Certifying the spin gap of a C₁₁H₁₁ cation with one hexagon in the Hubbard model

The neutral parent is C₁₁H₁₁, with the SMILES [CH2]C1=CC(C=C)=CC(=C)C1=C. Its 11 carbons, numbered in that order, have one π orbital each, and the 11 bonds are 1–2–3–4–5–6, 7–8–9, 10–11, 2–10, 4–7 and 8–10. The Hamiltonian is H = −t Σ hᵢⱼ + U Σ nᵢ↑nᵢ↓, where hᵢⱼ = Σσ (c†ᵢσ cⱼσ + h.c.) hops along a bond. Here t = 1 and U = 1.5, so energies are in units of t.

For 10 π electrons in this finite lattice model, E(S) is the lowest energy with total spin S. Which spin lies lowest, and by how much?

Bounds are rounded outwards (lower ones down, upper ones up). Gaps and percentages come from the rounded numbers.

The Hückel levels are ±2.320, ±1.656, ±1.414, ±0.820, ±0.449 and 0, so 10 free electrons close a shell below a gap of 0.449. Atom by atom, the frontier orbitals are (0.44, 0.20, −0.13, −0.26, 0.15, 0.32, −0.13, 0.20, 0.44, −0.22, −0.50) at −0.449 and (0.50, 0, −0.50, 0, 0, 0, 0.50, 0, −0.50, 0, 0) at 0. The table has the first four of the six possible spins.

S | multiplets | free electrons | E(S) ≤ (Lanczos vector)
0 | 60,984 | −13.32 | −10.368
1 | 98,010 | −12.87 | −10.102
2 | 45,375 | −11.60 | −9.220
3 | 8,470 | −9.37 | −7.583

The trial states suggest Δ = E(1) − E(0) ≈ 0.266, but a positive lower bound on Δ needs a lower bound on E(1) above −10.368. We minimize ⟨H⟩ over moments for which ⟨A†B⟩ is a positive semidefinite matrix, and verify the dual solution in interval arithmetic. The sector enters as ⟨A†Z⟩ = 0 for Z = Σnᵢ − 10 and the total Sᶻ − S and S⁺, which annihilate a multiplet's top state. Moments are averaged over the symmetry (1↔9, 2↔8, 3↔7). Rung 0 draws A and B from 1, cᵢσ, nᵢ, nᵢ↑nᵢ↓, cᵢ↑cᵢ↓ and the spins Sᵢ, and each later rung adds a family, all together with adjoints, spin-rotated images and i ↔ j.

rung | added | moments | seconds | E(0) ≥ | E(1) ≥ | Δ ≥ | Δ ≤
0 | – | 251 and 457 | 0.6 | −13.319 | −12.870 | −2.502 | 3.217
1 | nᵢ↓cᵢ↑ on the 11 atoms | 350 and 655 | 0.8 | −10.765 | −10.468 | −0.100 | 0.663
2 | Sᶻᵢcⱼ↑ + S⁻ᵢcⱼ↓ on the 11 bonds | 679 and 1336 | 3.4 | −10.554 | −10.267 | 0.101 | 0.452
3 | Sᶻᵢcₖ↑ + S⁻ᵢcₖ↓ on the 15 pairs i, k two bonds apart | 1394 and 2912 | 23 | −10.468 | −10.219 | 0.149 | 0.366
4 | nᵢcⱼ↑ on the 11 bonds | 2111 and 4387 | 66 | −10.458 | −10.193 | 0.175 | 0.356

Rung 2 is the first to prove Δ > 0, and the last bracket is 68% as wide as the expected gap. For the other spins, rung 1 without the condition on S⁺ gives E(S) ≥ −9.547 for all S ≥ 2. So the ground state is a singlet, and these bounds put every other spin at least 0.175 higher. The differences of each rung's two lower bounds, 0.297, 0.287, 0.249 and 0.265 from rung 1 on, are only estimates. At rung 2, a rotation-invariant mixture with only ⟨S²⟩ ≥ 2 has 679 moments and gives E(1) ≥ −10.554, a loss of 0.287. Keeping Sᶻ = 1 but dropping the condition on S⁺ gives −10.267, with no loss at these digits.

Some uncertified moments at rung 4, beside the symmetry-averaged trial states', are:

moment | S = 0, optimum | S = 0, trial | S = 1, optimum | S = 1, trial
⟨Sᶻ₁⟩ | 0.000 | 0.000 | 0.252 | 0.271
⟨Sᶻ₂⟩ | 0.000 | 0.000 | −0.007 | −0.015
⟨Sᶻ₃⟩ | 0.000 | 0.000 | 0.141 | 0.148
⟨Sᶻ₄⟩ | 0.000 | 0.000 | 0.023 | 0.013
⟨Sᶻ₅⟩ | 0.000 | 0.000 | 0.005 | 0.001
⟨Sᶻ₆⟩ | 0.000 | 0.000 | 0.067 | 0.050
⟨Sᶻ₁₀⟩ | 0.000 | 0.000 | 0.007 | 0.005
⟨Sᶻ₁₁⟩ | 0.000 | 0.000 | 0.124 | 0.122
⟨h₁₂⟩ | 1.348 | 1.388 | 1.200 | 1.200
⟨h₂₃⟩ | 1.052 | 1.041 | 1.100 | 1.118
⟨h₂,₁₀⟩ | 0.790 | 0.757 | 0.852 | 0.831
⟨h₃₄⟩ | 1.171 | 1.185 | 1.091 | 1.109
⟨h₄₅⟩ | 0.818 | 0.791 | 0.910 | 0.872
⟨h₅₆⟩ | 1.700 | 1.721 | 1.597 | 1.642
⟨h₁₀,₁₁⟩ | 1.527 | 1.573 | 1.388 | 1.415
electrons per orbital at −0.820 | 1.920 | 1.936 | 1.877 | 1.934
electrons per orbital at −0.449 | 1.757 | 1.859 | 1.054 | 0.987
electrons per orbital at 0.000 | 0.214 | 0.088 | 0.942 | 0.992
electrons per orbital at 0.449 | 0.086 | 0.084 | 0.118 | 0.059

For other values of U the first rungs give these lower bounds on Δ.

U | E(0) ≤ | E(1) ≤ | difference | rung 1 | rung 2
1 | −11.240 | −10.929 | 0.311 | 0.118 | 0.223
2 | −9.598 | −9.366 | 0.232 | −0.314 | −0.016
4 | −7.352 | −7.199 | 0.153 | −0.992 | −0.397
8 | −5.207 | −5.122 | 0.085 | −1.562 | −0.723
16 | −3.799 | −3.758 | 0.041 | −1.774 | −0.835